Delsarte–Yudin bounds for 28 particles on the sphere S⁴ with the soft-core repulsion 1/(1 + (r/1.5)³)

N = 28 classical particles lie on the unit sphere in ℝ⁵, and r is the chord between two. The energy E sums 1/(1 + (r/1.5)³) over all 378 pairs, and E₀ is its minimum. Particles may coincide.

Bounds, including those on the energy's second difference in N, are rounded outwards (lower ones down, upper ones up). Gaps and the slack on the trial come from the printed bounds, and shares of the slack are rounded so that they add up.

Write 1/(1 + (r/1.5)³) as f(t), with t = x·y = 1 − r²/2. The zonal polynomials of S⁴ are P₁ = t, P₂ = (5t² − 1)/4, P₃ = (7t³ − 3t)/4, P₄ = (21t⁴ − 14t² + 1)/8, P₅ = (33t⁵ − 30t³ + 5t)/8, … By the addition theorem, each structure factor S_k = 1 + (1/14) Σ_pairs P_k(t) is a sum of squares. For h = Σ c_k P_k,
E = 392 c₀ − 14 h(1) + Σ_pairs (f − h) + 14 Σ_(k≥1) c_k S_k,
so E₀ ≥ 392 c₀ − 14 h(1) if h ≤ f and c₁, c₂, … ≥ 0. Numerically f = 0.573 + 0.375 P₁ + 0.106 P₂ − 0.00597 P₃ − 0.0228 P₄ − 0.0141 P₅ − 0.00609 P₆ + … The negative P₃ term rules out h = f.

Linear programs find h, and interval arithmetic proves h ≤ f. The dual optimum (uncertified) gives a particle w partners at each contact point t, and its first negative S_k shows the least degree worth trying next.
degree | t (w) with w ≥ 0.01 | f(t) | lower bound | next S_k ≤ −0.002 (k ≤ 20) | seconds
1 | −0.037 (27) | 0.531 | 200.52 | S₂ = −5.7 | 0.07
2 | −0.2 (23.3), 1 (3.7) | 0.476, 1 | 206.766 | – | 0.06

The best of 300 descents puts the particles on 6 sites, to within r = 0.02: 4 sites holding 5 and 2 sites holding 4. Pairs of sites lie at t = −0.232 (×6), −0.182 (×8), −0.131 (×1). Its S_k start 0.0021, 0.11, 7.9, 6.0, 2.5, 4.6. Its verified energy gives 206.766 ≤ E₀ ≤ 206.916. Random positions average 216.598, so the correlation energy (the amount that the upper bound saves) is 9.682. Relative to the correlation energy, the gap is 66% at degree 1 and 1.5% at 2.

A short certificate is exactly
h = 0.563179 + 0.35345 P₁ + 0.08337 P₂,
with h ≤ f proved on 22 subintervals. It has h(1) = 0.999999 against f(1) = 1, so E₀ ≥ 206.766. Its slack on the trial is 0.150. From unrounded values, the S_k supply 92.9% of that, including S₁ (7.0%) and S₂ (85.9%). The table shares out the rest, assigning the trial's pairs to the nearest local minimum of f − h.
t | P₁, P₂ | f | h | pairs | share of slack
−1 | −1, 1 | 0.296703 | 0.293099 | 0 | 0%
−0.2 | −0.2, −0.2 | 0.475817 | 0.475815 | 326 | 7.1%
1 | 1, 1 | 1.000000 | 0.999999 | 52 | under 0.1%

The same h gives E₀ ≥ 0.2815895N² − 0.4999995N for every N.
N | lower | trial's sites × occupancy | upper
26 | 177.354 | 2×5 + 4×4 | 177.513
27 | 191.778 | 3×5 + 3×4 | 191.952
28 | 206.766 | 4×5 + 2×4 | 206.916
29 | 222.316 | 4×5 + 2×4 + 1×1 | 222.567
30 | 238.430 | 5×5 + 1×4 + 1×1 | 238.626
With the best bounds for 28, this puts E₀(29) − 2E₀(28) + E₀(27) between 0.26 and 0.99.

Must particles come close? If all pairs have r ≥ r₀, h ≤ f is only needed there, and degree 20 gives E ≥ 206.801 for r₀ = 0.05, E ≥ 206.896 for r₀ = 0.1 and E ≥ 207.235 for r₀ = 0.2. The last exceeds the upper bound, so every ground state has a pair with r < 0.2.